A wire network of nine cells at flux 1/4 per square

· · · 1
2 3 4 5
6 7 · ·
8 8 9 ·

Equal digits mark the unit squares of one cell, and thin wires follow the cells' outlines. With f = 1/4 flux quanta per square, bound the lowest eigenvalue λ of (−i d/ds − a)², where a is the vector potential along a wire and junctions are Kirchhoff. In a superconductor, λ sets the Little–Parks shift of Tc.

Bounds are rounded outwards (lower ones down, upper ones up). Percentages come from the printed bounds.

From the picture's lower left corner, the junctions are at A(1, 3), B(2, 3), C(3, 3), D(4, 3), E(0, 2), F(1, 2), G(2, 2), H(3, 2), I(0, 1), J(1, 1), K(2, 1), L(2, 0). A ring of length P whose flux is δ from an integer costs at least (2πδ/P)². Share out each wire's kinetic energy among rings:

cells enclosed | wires | P | flux | level | share | share×level ≥
1 | CD CD′ | 4 | 1/4 | π²/64 | 1/10 | 0.015
7 | FG FJ GK JK | 4 | 1/4 | π²/64 | 1/10 | 0.015
8 | IJ IL JK KL | 6 | 1/2 | π²/36 | 2/5 | 0.109
9 | KL KL′ | 4 | 1/4 | π²/64 | 3/5 | 0.092
1, 5 | CD′ CH DH | 6 | 1/2 | π²/36 | 2/5 | 0.109
2, 3 | AB AE BG EF FG | 6 | 1/2 | π²/36 | 1/5 | 0.054
2, 6 | AE AF EI FJ IJ | 6 | 1/2 | π²/36 | 3/10 | 0.082
3, 4 | AB AF BC CH FG GH | 6 | 1/2 | π²/36 | 1/10 | 0.027
3, 7 | AB AF BG FJ GK JK | 6 | 1/2 | π²/36 | 1/10 | 0.027
4, 5 | BC BG CD DH GH | 6 | 1/2 | π²/36 | 2/5 | 0.109
6, 7 | EF EI FG GK IJ JK | 6 | 1/2 | π²/36 | 1/5 | 0.054
2, 6, 7, 8, 9 | AE AF EI FG GK IL KL′ | 12 | 3/2 | π²/144 | 1/10 | 0.006
3, 6, 7, 8, 9 | AB AF BG EF EI GK IL KL′ | 12 | 3/2 | π²/144 | 3/10 | 0.020

No wire's shares may exceed 1 in all, and each wire collects share×level from every ring through it. The phase θ is for later.

wire | cells beside it | ℓ | θ = 2πf∫x dy | share used | cost per probability
AB | 3 | 1 | 0 | 7/10 | 0.054 + 0.027 + 0.027 + 0.020 = 0.128
AE | 2 | 2 | 0 | 3/5 | 0.054 + 0.082 + 0.006 = 0.142
AF | 2, 3 | 1 | −π/2 | 9/10 | 0.082 + 0.027 + 0.027 + 0.006 + 0.020 = 0.162
BC | 4 | 1 | 0 | 1/2 | 0.027 + 0.109 = 0.136
BG | 3, 4 | 1 | −π | 1 | 0.054 + 0.027 + 0.109 + 0.020 = 0.210
CD | 1, 5 | 1 | 0 | 1/2 | 0.015 + 0.109 = 0.124
CD′ | 1 | 3 | −π/2 | 1/2 | 0.015 + 0.109 = 0.124
CH | 4, 5 | 1 | −3π/2 | 1/2 | 0.109 + 0.027 = 0.136
DH | 5 | 2 | −2π | 4/5 | 0.109 + 0.109 = 0.218
EF | 2, 6 | 1 | 0 | 7/10 | 0.054 + 0.054 + 0.020 = 0.128
EI | 6 | 1 | 0 | 9/10 | 0.082 + 0.054 + 0.006 + 0.020 = 0.162
FG | 3, 7 | 1 | 0 | 7/10 | 0.015 + 0.054 + 0.027 + 0.054 + 0.006 = 0.156
FJ | 6, 7 | 1 | −π/2 | 1/2 | 0.015 + 0.082 + 0.027 = 0.124
GH | 4 | 1 | 0 | 1/2 | 0.027 + 0.109 = 0.136
GK | 7 | 1 | −π | 4/5 | 0.015 + 0.027 + 0.054 + 0.006 + 0.020 = 0.122
IJ | 6, 8 | 1 | 0 | 9/10 | 0.109 + 0.082 + 0.054 = 0.245
IL | 8 | 3 | 0 | 4/5 | 0.109 + 0.006 + 0.020 = 0.135
JK | 7, 8 | 1 | 0 | 4/5 | 0.015 + 0.109 + 0.027 + 0.054 = 0.205
KL | 8, 9 | 1 | −π | 1 | 0.109 + 0.092 = 0.201
KL′ | 9 | 3 | −3π/2 | 1 | 0.092 + 0.006 + 0.020 = 0.118

The cheapest wire bounds the whole, so λ ≥ 0.118, set by KL′. From above, London's trial state has constant modulus. If its phase winds (0, 0, 0, 0, 0, 0, 0, 1, 0) times around the cells, its loop currents 2πj obey Kirchhoff's equations, with lengths as resistances and winding − flux as the source:

4j₁ − j₅ = −1/4
4j₂ − j₃ − j₆ = −1/4
−j₂ + 4j₃ − j₄ − j₇ = −1/4
−j₃ + 4j₄ − j₅ = −1/4
−j₁ − j₄ + 4j₅ = −1/4
−j₂ + 4j₆ − j₇ − j₈ = −1/4
−j₃ − j₆ + 4j₇ − j₈ = −1/4
−j₆ − j₇ + 6j₈ − j₉ = 1 − 1/2
−j₈ + 4j₉ = −1/4

Thus j ≈ (−0.0921, −0.1317, −0.1592, −0.1319, −0.1185, −0.1177, −0.1232, 0.0342, −0.0539), and Σj×(right side) ≈ 0.2492. Times 4π², over the total length 28, this gives λ ≤ 0.3514. The windings (0, 0, 1, 0, 0, 0, 0, 1, 0) give the next-lowest value, 0.3537.

Solving on each wire gives an exact count. The levels below k² number Σ⌊kℓ/π⌋ plus the negative pivots of the Hermitian matrix with diagonal Σ cot kℓ and off-diagonals −Σexp(iθ)/sin kℓ.

Here every kℓ is below π, so only the pivots count.

k | pivots, A to L | count
0.4994 | 4.31, 4.49, 4.60, 1.38, 3.88, 4.73, 5.08, 1.75, 2.28, 2.75, 3.16, 0.00056 | 0
0.4995 | 4.31, 4.49, 4.60, 1.38, 3.88, 4.73, 5.08, 1.74, 2.28, 2.75, 3.16, −0.0012 | 1

The count gives 0.249400 ≤ λ ≤ 0.249501. The rings reach 47% of that upper bound, and London's exceeds it by 41%.

The three methods at this and other fields:

flux f | rings' bound, best shares | λ | London's bound | windings
1/20 | 0.0111 | 0.0212 to 0.0213 | 0.0215 | (0, 0, 0, 0, 0, 0, 0, 0, 0)
1/10 | 0.0397 | 0.0805 to 0.0806 | 0.0860 | (0, 0, 0, 0, 0, 0, 0, 0, 0)
1/5 | 0.0926 | 0.217 to 0.218 | 0.252 | (0, 0, 0, 0, 0, 0, 0, 1, 0)
1/4 | 0.123 | 0.249400 to 0.249501 | 0.352 | (0, 0, 0, 0, 0, 0, 0, 1, 0)
3/10 | 0.136 | 0.262 to 0.263 | 0.392 | (0, 0, 1, 0, 0, 0, 0, 1, 0)
2/5 | 0.0833 | 0.288 to 0.289 | 0.489 | (0, 0, 1, 0, 1, 1, 0, 1, 0)
1/2 | 0.154 | 0.294 to 0.295 | 0.509 | (0, 0, 1, 0, 1, 1, 0, 1, 1)